N-representability conditions beyond T1 and T2: one C=C bond and one lone pair of the molecule C=C1NN1 with its C1–C2 bond stretched to 2.10 Å

The molecule C₂H₄N₂ (SMILES C=C1NN1, with its heavy atoms numbered from the left), with its C1–C2 bond stretched from 1.31 to 2.10 Å. We keep 6 electrons in 5 delocalized RHF/6-31G orbitals, named by their main parts, and freeze the other 24. Filled in the mean field: 1 = σ(C1–C2) − sp(N3), 2 = σ(C1–C2) + sp(N3), 3 = π(C1–C2). Empty: 4 = π*(C1–C2), 5 = σ*(C1–C2).

H = Σ h_pq E_pq + ½ Σ (pq|rs)(E_pq E_rs − δ_qr E_ps), where E_pq = a_p†a_q + b_p†b_q, and a and b annihilate up and down electrons. Our bounds are for this finite model, defined by these rounded integrals, with h_pq = h_qp, (pq|rs) = (qp|rs) = (rs|pq) and all others zero. Repulsion integrals under 10 were replaced by their mean field. All energies are in millihartree.
h11 = −2245, h22 = −2342, h33 = −1736, h44 = −1907, h55 = −1838, h12 = −72, h13 = 24, h14 = 8, h15 = 25, h23 = −10, h24 = −15, h25 = 59, h34 = 118
(11|11) = 598, (11|22) = 367, (11|33) = 209, (11|44) = 348, (11|55) = 240, (22|22) = 499, (22|33) = 317, (22|44) = 445, (22|55) = 412, (33|33) = 447, (33|44) = 309, (33|55) = 457, (44|44) = 499, (44|55) = 365, (55|55) = 591
(12|12) = 115, (13|13) = 13, (14|14) = 42, (15|15) = 19, (23|23) = 21, (24|24) = 51, (25|25) = 88, (34|34) = 79, (35|35) = 26, (45|45) = 21
(11|12) = −125, (11|13) = −41, (11|14) = 62, (11|15) = −23, (11|23) = 21, (11|24) = −30, (11|25) = −46, (11|34) = −64, (22|12) = 73, (22|14) = −17, (22|15) = −34, (22|24) = 20, (22|25) = −75, (22|34) = −57, (33|12) = 62, (33|13) = 17, (33|14) = −12, (33|15) = 24, (33|25) = 54, (33|34) = 80, (44|12) = 59, (44|13) = 15, (44|14) = −39, (44|15) = −36, (44|24) = 18, (44|25) = −79, (44|34) = −75, (55|12) = 98, (55|13) = 21, (55|14) = −22, (55|15) = 25, (55|24) = 10, (55|25) = 57, (55|34) = 61
(12|13) = 32, (12|14) = −54, (12|24) = 11, (12|25) = −17, (13|14) = −21, (14|24) = 11, (14|25) = 13, (14|34) = 10, (14|45) = −13, (15|25) = 39, (15|34) = 29, (23|24) = −23, (23|45) = 17, (24|45) = −24, (25|34) = 65

We want a narrow window on the energy E of the lowest singlet. What should we reach for if even the three-index conditions T1 and T2 aren't enough? The variational 2-RDM (two-electron reduced density matrix) lower bound, or bootstrap, is a semidefinite program. Its unknowns are the one- and two-body moments (expectation values), and it minimizes ⟨H⟩ under conditions that the true state meets. The moments that it finds, the minimizer, need not be those of any state. They can be taken real, and averaged over spin rotations. We start with the sum rules ⟨N⟩ = 6, ⟨E_pq N⟩ = 6⟨E_pq⟩ and ⟨S²⟩ = 0, and with ⟨O†O⟩ ≥ 0 for every O that removes two electrons (the P condition), adds two (Q) or moves one (G). Once we have added the three-index conditions, we set a target for the gap. At each step we try several further conditions, and keep the cheapest that meets the target, or else the cheapest that gains at least two thirds as much as the best.

For orbital 1, say, α1 = a1†a1, β1 = b1†b1, α1′ = 1 − α1, n1 = E11, m1 = 2 − n1, and S1 is its spin. A configuration lists the number of electrons in each orbital. The upper bound comes from a trial state, here the lowest singlet eigenvector, at −7901.746. Its main configurations, with their weights rounded down, are 22200 75.4%, 22110 10.5%, 21111 5.9%, 22020 3.1%, 21201 1.5%, 12111 1.1%. Numbers are computed in floating point unless they are called proved. Proved bounds are rounded outwards. Unproved energies and gains can be off by 1 in their last digit, as we round them so that they add up. Working uses the printed numbers, an expectation value given without working uses the unrounded moments, and a 0 may be a small number rounded.

P, Q and G give −7907.997, which leaves a gap of 6.251. We show a few of the moments, rounded, in units of 10⁻⁴. We mostly pick ones that differ a lot from the trial state's, or that a test below depends on.
moment | meaning | trial state | minimizer
n4 | electrons in π*(C1–C2) | 2547 | 2701
S2·S5 | spin correlation of orbital 2 and σ*(C1–C2) | −539 | −606
S3·S4 | spin correlation of π(C1–C2) and π*(C1–C2) | −1278 | −1371
E43 | an electron from π(C1–C2) to π*(C1–C2) | −3518 | −3620
E43n4 | an electron from π(C1–C2) to π*(C1–C2), times electrons in π*(C1–C2) | 1013 | 1143
E42E23 | electrons from orbital 2 to π*(C1–C2) and from π(C1–C2) to orbital 2 | −7 | −170
E52E43 | electrons from orbital 2 to σ*(C1–C2) and from π(C1–C2) to π*(C1–C2) | −3900 | −4457
Against the trial state, the minimizer changes the terms of H that move no electrons by +11.19. Among the others, it saves most on moving an electron from π(C1–C2) to π*(C1–C2) (−7.90), then two electrons from orbital 2 and π(C1–C2) to π*(C1–C2) and σ*(C1–C2) (−7.25).

Erdahl's T1 condition is ⟨O†O + OO†⟩ ≥ 0 for any sum O of products of three annihilators. The three-body terms cancel. T2 is like T1, but for products of a creator followed by two annihilators. The negative eigenvalues of the whole T1 matrix, over spin orbitals, add up to −1153 in those units, with most weight on products of the orbitals 345 (16%), 234 (15%), 335 (11%) and 245 (11%). Those of T2 add up to −6535, led by 4†35 (8%), 3†24 (7%), 4†34 (6%) and 3†34 (6%).

To find the numbered tests, we scan thousands of simple inequalities at the minimizer, and pick a few that it breaks, favouring short ones with a large estimated gain.

(1) This tests the amplitude for moving an electron from π(C1–C2) to π*(C1–C2) with the T1 operators u = a2a3b4, v = a2a4b4 and w = b2a3a4, writing (u,v) for ⟨u†v + vu†⟩.
(u,u) = ⟨α2α3β4 + α2′α3′β4′⟩ = ⟨β4 + α2′α3′ − α2′β4 − α3′β4⟩ = 1350 + 164 − 280 − 409 = 825
(v,v) = ⟨α2α4β4 + α2′α4′β4′⟩ = ⟨α2′ − α2′α4 − α2′β4 + α4β4⟩ = 540 − 181 − 280 + 427 = 506
(w,w) = ⟨β2α3α4 + β2′α3′α4′⟩ = ⟨α4 + β2′α3′ − β2′α4 − α3′α4⟩ = 1350 + 269 − 280 − 1323 = 16
(u,v) = ⟨−a4†a3α2′ + a4†a3β4⟩ = −(−106) + 571 = 677
(u,w) = ⟨−a2†b4†b2a4⟩ = 99
(v,w) = ⟨a2†b4†b2a3⟩ = 21
For O = u − v − w, (O,O) = 825 + 506 + 16 − 2(677) − 2(99) + 2(21) = −163, which is impossible. The trial state gives 128.

T2′ extends T2 by letting each of its two squares add its own single annihilators, on any of the same orbitals, to O.
Adding all of T1, which costs 875, leaves 1.912. Adding all of T2′ as well, which costs 10455, leaves 0.401.

Step 1. Together they give −7902.147, which leaves a gap of 0.401. We set a target of 0.05.
moment | meaning | trial state | minimizer
m2 | holes in orbital 2 | 969 | 993
S2·S3 | spin correlation of orbital 2 and π(C1–C2) | −164 | −176
S4·S5 | spin correlation of π*(C1–C2) and σ*(C1–C2) | −193 | −209
E43 | an electron from π(C1–C2) to π*(C1–C2) | −3518 | −3535
E52E43 | electrons from orbital 2 to σ*(C1–C2) and from π(C1–C2) to π*(C1–C2) | −3900 | −3932
Against the trial state, the minimizer changes the terms of H that move no electrons by +1.54. Among the others, it saves most on moving an electron from π(C1–C2) to π*(C1–C2) (−0.53), then two electrons from orbital 2 and π(C1–C2) to π*(C1–C2) and σ*(C1–C2) (−0.43), then an electron from orbital 2 to σ*(C1–C2) (−0.37).

We can ask that a few orbitals have a positive reduced density matrix, with only the electron numbers and spins that the other orbitals can complete. Its higher moments are new unknowns, shared with any other condition on those orbitals.
A condition's cost is its number of Lagrange multipliers: one for an equation or inequality, and r(r + 1)/2 for each spin block with r rows, which makes 1000 for P, Q and G. Its least eigenvalue is that of its matrix at the current minimizer, in the moments' units, with a row for each distinct product of operators. Its gain is the rise in the bound when we add it and solve again. A density matrix has a row for each allowed state. Higher moments are chosen to make the least eigenvalue as large as possible, even where kept conditions share them.
To search for good orbitals for a type and size of condition, we find its least eigenvalue on up to 20 sets, and try those where it is lowest.
condition | cost | least eigenvalue | gain
density matrix of {1,2,3} | 91 | 0.01 | 0.000
density matrix of {1,2,3,4} | 475 | −0.06 | 0.009
density matrix of {1,3,4,5} | 475 | −0.11 | 0.037
density matrix of {2,3,4,5} | 475 | −0.53 | 0.213
density matrices of all triples | 910 | 0.01 | 0.000
We keep the density matrix of {2,3,4,5}, and the gap falls to 0.188.

Step 2. The unit is now 10⁻⁵.
moment | meaning | trial state | minimizer
m2 | holes in orbital 2 | 9693 | 9789
S2·S3 | spin correlation of orbital 2 and π(C1–C2) | −1639 | −1670
S4·S5 | spin correlation of π*(C1–C2) and σ*(C1–C2) | −1928 | −1967
E51E52 | electrons from orbital 1 to σ*(C1–C2) and from orbital 2 to σ*(C1–C2) | −6355 | −6516
E52E34 | electrons from orbital 2 to σ*(C1–C2) and from π*(C1–C2) to π(C1–C2) | 3475 | 3324

The Brillouin conditions are ⟨[H, E_pq]⟩ = 0, which holds in any eigenstate.
condition | cost | least eigenvalue | gain
Brillouin conditions | 10 | – | 0.002
density matrix of {1,2,4} | 91 | 0.15 | 0.000
density matrix of {1,2,3,4} | 475 | −0.25 | 0.080
density matrix of {1,2,4,5} | 475 | −0.39 | 0.125
density matrix of {1,3,4,5} | 475 | −1.0 | 0.059
The last addition has raised the gain of the density matrix of {1,2,3,4} from 0.009 to 0.080. We keep the density matrix of {1,2,4,5}, and the gap falls to 0.063.

Step 3.
moment | meaning | trial state | minimizer
m2 | holes in orbital 2 | 9693 | 9728
S3·S4 | spin correlation of π(C1–C2) and π*(C1–C2) | −12784 | −12756
S3·S5 | spin correlation of π(C1–C2) and σ*(C1–C2) | 1371 | 1356
E41E53 | electrons from orbital 1 to π*(C1–C2) and from π(C1–C2) to σ*(C1–C2) | 4159 | 4374
E52E34 | electrons from orbital 2 to σ*(C1–C2) and from π*(C1–C2) to π(C1–C2) | 3475 | 3418

condition | cost | least eigenvalue | gain
density matrix of {1,2,3} | 91 | 0.14 | 0.000
density matrix of {1,2,3,4} | 475 | −0.14 | 0.049
density matrix of {1,2,3,5} | 475 | −0.07 | 0.033
density matrix of {1,3,4,5} | 475 | −0.82 | 0.063
We keep the density matrix of {1,3,4,5}, and the gap falls to 0.000.

These three additions cost 1425, and meet the target. Leaving out each addition in turn would lose 0.333, 0.129 and 0.063. With our additions but without T2′, the gap would be 0.002.

For the conditions that we kept, the Lagrange multipliers write H as a constant plus terms with nonnegative expectation values (a sum-of-squares certificate, too long to print). Rounding them and the trial state, checking in exact arithmetic and rounding the result outwards proves −7901.747 ≤ E ≤ −7901.745.